Conserved strings in six Pauli strings on five qubits

Each site has a spin ½ with Pauli matrices X, Y, Z, and a string is a product of these. Find the lowest eigenvalue E₀, and the next, of
  (a) H = 2Z₁ + X₅ − Z₃Y₄ + Y₄X₅ + 2Z₁Y₂Z₃ + 2Y₂X₄Z₅
  (b) H = −Z₁ + 2X₅ − 4Z₃Y₄ + 2Y₄X₅ − Z₁Y₂Z₃ + Y₂X₄Z₅
  (c) H = −Z₁ − X₅ + Z₃Y₄ + Y₄X₅ − Z₁Y₂Z₃ + Y₂X₄Z₅

Lower bounds are rounded down. Percentages come from the rounded numbers as printed.

(a) A sum Σ aP of mutually anticommuting strings squares to Σ a², so it is at least −√(Σ a²). Splitting the terms into such groups,
  X₅ + 2Y₂X₄Z₅ ≥ −√(1 + 4) = −√5
  2Z₁ + 2Z₁Y₂Z₃ − Z₃Y₄ + Y₄X₅ ≥ −6 (term by term)
and E₀ ≥ −6 − √5 ≥ −8.2361.

The independent strings q₁ = Z₁, q₂ = Y₄X₅, q₃ = Z₁Y₂Z₃ and q₄ = Z₃Y₄X₅ commute with each other and with every term, so each can be set to ±1. Since Z₃Y₄ = q₄·X₅, Z₁ = q₁, Y₄X₅ = q₂, Z₁Y₂Z₃ = q₃,
  H = 2q₁ + q₂ + 2q₃ + (1 − q₄)X₅ + 2Y₂X₄Z₅.
Here X₅ and Y₂X₄Z₅ anticommute. In a sector their sum is traceless, and gives a square root with either sign.

Each row is a sector. Its lowest level is the constant, if any, minus the length of each vector of coefficients.
q₁ q₂ q₃ q₄ | constant | coefficients of X₅, Y₂X₄Z₅ | lowest level
+ + + + | 5 | (0, 2) | 3
+ + + − | 5 | (2, 2) | 5 − 2√2 ≈ 2.172
+ + − + | 1 | (0, 2) | −1
+ + − − | 1 | (2, 2) | 1 − 2√2 ≈ −1.828
+ − + + | 3 | (0, 2) | 1
+ − + − | 3 | (2, 2) | 3 − 2√2 ≈ 0.172
+ − − + | −1 | (0, 2) | −3
+ − − − | −1 | (2, 2) | −1 − 2√2 ≈ −3.828
− + + + | 1 | (0, 2) | −1
− + + − | 1 | (2, 2) | 1 − 2√2 ≈ −1.828
− + − + | −3 | (0, 2) | −5
− + − − | −3 | (2, 2) | −3 − 2√2 ≈ −5.828
− − + + | −1 | (0, 2) | −3
− − + − | −1 | (2, 2) | −1 − 2√2 ≈ −3.828
− − − + | −5 | (0, 2) | −7
− − − − | −5 | (2, 2) | −5 − 2√2 ≈ −7.828

Each choice of the q's and of the roots' signs holds one state. So E₀ = −5 − 2√2 ≈ −7.8284, with one state. The next level is −7, and the gap is −2 + 2√2 ≈ 0.8284. The first bound was 5.2% too low.

(b) Grouping the terms,
  −4Z₃Y₄ + Y₂X₄Z₅ ≥ −√(16 + 1) = −√17
  −Z₁ − Z₁Y₂Z₃ + 2X₅ + 2Y₄X₅ ≥ −6 (term by term)
and E₀ ≥ −6 − √17 ≥ −10.1232.

As before,
  H = −q₁ + 2q₂ − q₃ + (2 − 4q₄)X₅ + Y₂X₄Z₅.

q₁ q₂ q₃ q₄ | constant | coefficients of X₅, Y₂X₄Z₅ | lowest level
+ + + + | 0 | (−2, 1) | −√5 ≈ −2.236
+ + + − | 0 | (6, 1) | −√37 ≈ −6.083
+ + − + | 2 | (−2, 1) | 2 − √5 ≈ −0.236
+ + − − | 2 | (6, 1) | 2 − √37 ≈ −4.083
+ − + + | −4 | (−2, 1) | −4 − √5 ≈ −6.236
+ − + − | −4 | (6, 1) | −4 − √37 ≈ −10.083
+ − − + | −2 | (−2, 1) | −2 − √5 ≈ −4.236
+ − − − | −2 | (6, 1) | −2 − √37 ≈ −8.083
− + + + | 2 | (−2, 1) | 2 − √5 ≈ −0.236
− + + − | 2 | (6, 1) | 2 − √37 ≈ −4.083
− + − + | 4 | (−2, 1) | 4 − √5 ≈ 1.764
− + − − | 4 | (6, 1) | 4 − √37 ≈ −2.083
− − + + | −2 | (−2, 1) | −2 − √5 ≈ −4.236
− − + − | −2 | (6, 1) | −2 − √37 ≈ −8.083
− − − + | 0 | (−2, 1) | −√5 ≈ −2.236
− − − − | 0 | (6, 1) | −√37 ≈ −6.083

Each choice of the q's and of the roots' signs holds one state. So E₀ = −4 − √37 ≈ −10.0828, with one state. The next level is −2 − √37, and the gap is 2. The first bound was 0.40% too low.

(c) Grouping the terms,
  −X₅ + Y₂X₄Z₅ ≥ −√(1 + 1) = −√2
  −Z₁ − Z₁Y₂Z₃ + Z₃Y₄ + Y₄X₅ ≥ −4 (term by term)
and E₀ ≥ −4 − √2 ≥ −5.4143.

As before,
  H = −q₁ + q₂ − q₃ + (−1 + q₄)X₅ + Y₂X₄Z₅.

q₁ q₂ q₃ q₄ | constant | coefficients of X₅, Y₂X₄Z₅ | lowest level
+ + + + | −1 | (0, 1) | −2
+ + + − | −1 | (−2, 1) | −1 − √5 ≈ −3.236
+ + − + | 1 | (0, 1) | 0
+ + − − | 1 | (−2, 1) | 1 − √5 ≈ −1.236
+ − + + | −3 | (0, 1) | −4
+ − + − | −3 | (−2, 1) | −3 − √5 ≈ −5.236
+ − − + | −1 | (0, 1) | −2
+ − − − | −1 | (−2, 1) | −1 − √5 ≈ −3.236
− + + + | 1 | (0, 1) | 0
− + + − | 1 | (−2, 1) | 1 − √5 ≈ −1.236
− + − + | 3 | (0, 1) | 2
− + − − | 3 | (−2, 1) | 3 − √5 ≈ 0.764
− − + + | −1 | (0, 1) | −2
− − + − | −1 | (−2, 1) | −1 − √5 ≈ −3.236
− − − + | 1 | (0, 1) | 0
− − − − | 1 | (−2, 1) | 1 − √5 ≈ −1.236

Each choice of the q's and of the roots' signs holds one state. So E₀ = −3 − √5 ≈ −5.2361, with one state. The next level is −4, and the gap is −1 + √5 ≈ 1.2361. The first bound was 3.4% too low.